Free energy of the Ising antiferromagnet in a field on the square lattice

The infinite square lattice has a site at each integer (x,y). Bonds join sites that differ by (1,0) or (0,1). Each site has a spin + or −, and δᵢⱼ is 1 for equal spins and 0 otherwise, while uᵢ is 1 for + and 0 for −. The Boltzmann weight has a factor (1/2)^δᵢⱼ for each bond and (4/3)^uᵢ for each site. Up to a shift of the energy's zero, that is H = −ΣJσᵢσⱼ − hΣσᵢ with βJ = −0.347 and βh = 0.144. Bound κ = lim Z^(1/N), where Z sums these weights on a rectangle of N sites with free boundaries. The free energy per site is −kT ln κ.

Bounds are rounded outwards (lower ones down, upper ones up), and the gaps between them come from the printed numbers.

Let λₙ and μₙ be the growth factors of Z per row on an open strip and on a cylinder, with rows of n sites. Building Z column by column instead uses a matrix S that is symmetric, because the weights are mirror symmetric. Rayleigh's principle for S, with half of a strip as trial vector, gives κ^(n−m) ≥ λₙ/λₘ for odd m < n, and tr Sⁿ gives κⁿ ≤ μₙ for even n (Calkin–Wilf).

Each growth factor is the top eigenvalue of a transfer matrix T. Rows equivalent under spatial symmetry form one class. Entry (i, j) sums the weights of all rows of class j that can follow one of class i.

Strip of 1, on +, −: 6T = [4 6; 8 3], so λ₁ = (7 + √193)/12 ≈ 1.7410.
Strip of 2, on ++, +−, −−: 72T = [16 96 36; 32 120 18; 64 96 9] maps (28, 32, 31) to (4636, 5294, 5143), so 5294/32 ≤ 72λ₂ ≤ 5143/31. Numerically, λ₂ ≈ 2.2989.
Cylinder of 2, joined both ways round, on ++, +−, −−: 144T = [16 192 36; 32 240 18; 64 192 9] maps (16, 19, 17) to (4516, 5378, 4825), so 4516/16 ≤ 144μ₂ ≤ 4825/17. Numerically, μ₂ ≈ 1.9654.
Strip of 3, on +++, ++−, +−+, +−−, −+−, −−−: 864T = [64 384 384 576 576 216; 128 480 768 720 288 108; 128 768 192 288 1152 108; 256 960 384 360 576 54; 256 384 1536 576 144 54; 512 768 768 288 288 27] maps (20, 22, 24, 23, 26, 23) to (52136, 58084, 63124, 59954, 68666, 60301), so 59954/23 ≤ 864λ₃ ≤ 68666/26. Numerically, λ₃ ≈ 3.0428.
Cylinder of 3, on +++, ++−, +−−, −−−: 1728T = [64 1152 1728 216; 128 1728 1728 108; 256 2304 1296 54; 512 2304 864 27] maps (36, 42, 44, 41) to (135576, 157644, 165222, 154323), so 157644/42 ≤ 1728μ₃ ≤ 135576/36. Numerically, μ₃ ≈ 2.1730.
Strip of 4, on ++++, +++−, ++−+, ++−−, +−+−, +−−+, +−−−, −++−, −+−−, −−−−: 10368T = [256 1536 3072 2304 9216 2304 3456 2304 6912 1296; 512 1920 6144 2880 11520 4608 4320 1152 3456 648; 512 3072 3840 2880 11520 1152 1728 4608 8640 648; 1024 3840 7680 4896 9216 2304 2160 2304 4320 324; 1024 3840 7680 2304 19584 2304 2160 2304 4320 324; 1024 6144 3072 2304 9216 576 864 9216 6912 324; 2048 7680 6144 2880 11520 1152 1080 4608 3456 162; 1024 1536 12288 2304 9216 9216 3456 576 1728 324; 2048 3072 15360 2880 11520 4608 1728 1152 2160 162; 4096 6144 12288 2304 9216 2304 864 2304 1728 81] maps (28, 32, 33, 32, 40, 34, 34, 35, 37, 34) to (1176352, 1325264, 1393232, 1333576, 1665352, 1407304, 1429364, 1451656, 1556660, 1414210), so 1407304/34 ≤ 10368λ₄ ≤ 1393232/33. Numerically, λ₄ ≈ 4.0287.
Cylinder of 4, on ++++, +++−, ++−−, +−+−, +−−−, −−−−: 20736T = [256 6144 9216 18432 13824 1296; 512 9984 11520 23040 12096 648; 1024 15360 14400 18432 8640 324; 1024 15360 9216 39168 8640 324; 2048 21504 11520 23040 5616 162; 4096 24576 9216 18432 3456 81] maps (11, 13, 13, 17, 14, 13) to (726224, 854632, 836660, 1121780, 924250, 847133), so 836660/13 ≤ 20736μ₄ ≤ 726224/11. Numerically, μ₄ ≈ 3.1685.

Each eigenvalue lies between a Rayleigh quotient and the largest ratio (Tv)ᵢ/vᵢ of a positive vector (Collatz–Wielandt), and what follows uses those enclosures unrounded, or the exact values. The table skips some odd n, takes the best m, and gives the least gap so far in ln κ over the estimated entropy, Δ ≈ 0.53 per site.
n | m | κ ≥ | κ ≤ | gap/Δ | time
2 | 1 | 1.3204 | 1.4020 | 11% | <0.01 s
3 | 1 | 1.3220 | – | 11% | <0.01 s
4 | 3 | 1.3240 | 1.3342 | 1.4% | <0.01 s
5 | 3 | 1.3240 | – | 1.4% | <0.01 s
6 | 5 | 1.3241 | 1.3265 | 0.34% | <0.01 s
8 | 7 | 1.32420 | 1.32484 | 0.091% | <0.01 s
10 | 9 | 1.32421 | 1.32441 | 0.028% | 0.01 s
12 | 11 | 1.324210 | 1.324273 | 0.0090% | 0.04 s
14 | 13 | 1.324210 | 1.324232 | 0.0031% | 0.2 s
16 | 15 | 1.3242103 | 1.3242180 | 0.0011% | 0.7 s

Parity matters here: μ₃^(1/3) = 1.295 is below κ. The trial vector may also weight the states +, − along each side of the strip: (19, 20) lifts √(λ₃/λ₁) from 1.32200 to 1.32227, and (14, 15) lifts √(λ₅/λ₃) from 1.3240892 to 1.3240973.

Altogether 0.2808162 ≤ ln κ ≤ 0.2808221. With all weights raised to the powers 1 ∓ 0.01, μ₁₆ gives κ ≤ 1.3275242 and κ ≤ 1.3209796. As ln κ is convex in that power, chords to κ ≥ 1.3242103 bound its slope, the mean log weight per site: −0.2500 ≤ ⟨ln w⟩ ≤ −0.2442. So the entropy has 0.5250 ≤ ln κ − ⟨ln w⟩ ≤ 0.5309.